Relaxation rate of a birth–death process with mate-limited reproduction

A count n = 0, 1, 2, … rises by one at rate b(n) = 6/(n + 4) + n²/(n + 1) (self-repressed production + mate-limited reproduction) and falls by one at rate d(n) = 3n (decay). Bound the generator's gap Δ, with no cut-off on n.

Bounds are rounded outwards (lower ones down, upper ones up), and the constant B in Hardy's inequality is rounded up. Percentages come from the printed bounds.

For any observable f, the differences f(n+1) − f(n) decay under a tridiagonal matrix whose row n is −d(n), a(n) = b(n) + d(n+1), −b(n+1). Constants drop out, so its lowest level is Δ. A positive trial vector with successive ratios v(n) gives Chen's Barta-type bound Δ ≥ inf κ(n), κ = a(n) − d(n)/v(n−1) − b(n+1)v(n).
With v = 1, κ = (2n⁴ + 24n³ + 105n² + 183n + 112)/[(n + 5)(n + 1)(n + 4)(n + 2)], and runs 2.8, 71/30, 187/84, 151/70, 127/60, 2.09, …. Its infimum is the limit n → ∞, so Δ ≥ 2.
With v = 6/5, κ = (3n⁵ + 56n⁴ + 373n³ + 1180n² + 1724n + 984)/[10(n + 5)(n + 1)(n + 4)(n + 2)], and runs 2.46, 2.4, 2.60, 2.87, 3.15, 3.44, …. Its least value is at n = 1, so Δ ≥ 12/5.

From π(n+1)/π(n) = b(n)/d(n+1), the equilibrium π runs 0.591, 0.296, 0.084, 0.022, 0.0056, …, with median 0. Hardy's inequality gives Δ ≥ 1/(4B), where B is the largest product of a tail's probability and the resistance Σ1/(πb) between it and the median. From the unrounded π, the largest is 0.40875 × 1.1276 for n ≥ 1. So Δ ≥ 1/(4 × 0.461) ≥ 0.542.

To force κ ≥ x, take p(n) = b(n+1)v(n) from the pivots p(n) = a(n) − x − b(n)d(n)/p(n−1):
n | b | d | a | p at x = 2.53, rounded down | at 2.54, up
0 | 1.5 | 0 | 4.5 | 1.97 | 1.96
1 | 1.7 | 3 | 7.7 | 2.58 | 2.56
2 | 7/3 | 6 | 34/3 | 3.37 | 3.33
3 | 87/28 | 9 | 423/28 | 4.27 | 4.17
4 | 3.95 | 12 | 18.95 | 5.31 | 5.05
5 | 29/6 | 15 | 137/6 | 6.64 | 5.94
6 | 201/35 | 18 | 936/35 | 8.64 | 6.81
7 | 587/88 | 21 | 2699/88 | – | 7.57
8 | 137/18 | 24 | 623/18 | – | 7.95
9 | 1113/130 | 27 | 5013/130 | – | 6.95
10 | 733/77 | 30 | 3274/77 | – | −1.11
As p(6) ≥ (5/4)b(7), continue with v = 5/4. Then κ(7 + j) − 2.53 ≥ (35j⁵ + 1592j⁴ + 28330j³ + 246465j² + 1047190j + 1735968)/[100(j + 12)(j + 8)(j + 9)(j + 11)] ≥ 0, so Δ ≥ 2.53. The pivot −1.11 shows that a finite block has a level at or below 2.54, so Δ ≤ 2.54.

The same two tests, with x optimized:
pivots kept | tail v | Δ ≥ | Δ ≤ | width over the best upper bound | seconds
2 | 9/8 | 2.504 | 3.34 | 33% | 0.2
4 | 11/10 | 2.527 | 2.70 | 6.8% | 0.2
6 | 21/20 | 2.53758 | 2.566 | 1.1% | 0.2
8 | 21/20 | 2.53788 | 2.5425 | 0.18% | 0.2
10 | 21/20 | 2.53799 | 2.53866 | 0.026% | 0.2
12 | 21/20 | 2.53801 | 2.53811 | 0.0039% | 0.2
14 | 51/50 | 2.53801 | 2.53804 | 0.0012% | 0.2

So 2.53801 ≤ Δ ≤ 2.53804, a width of 0.0012% of the upper bound. Hardy reaches 21% of that bound, and v = 6/5 reaches 95%. The test function n has ⟨b⟩/Var n ≈ 1.69/0.660, about 1.01 times that bound (uncertified).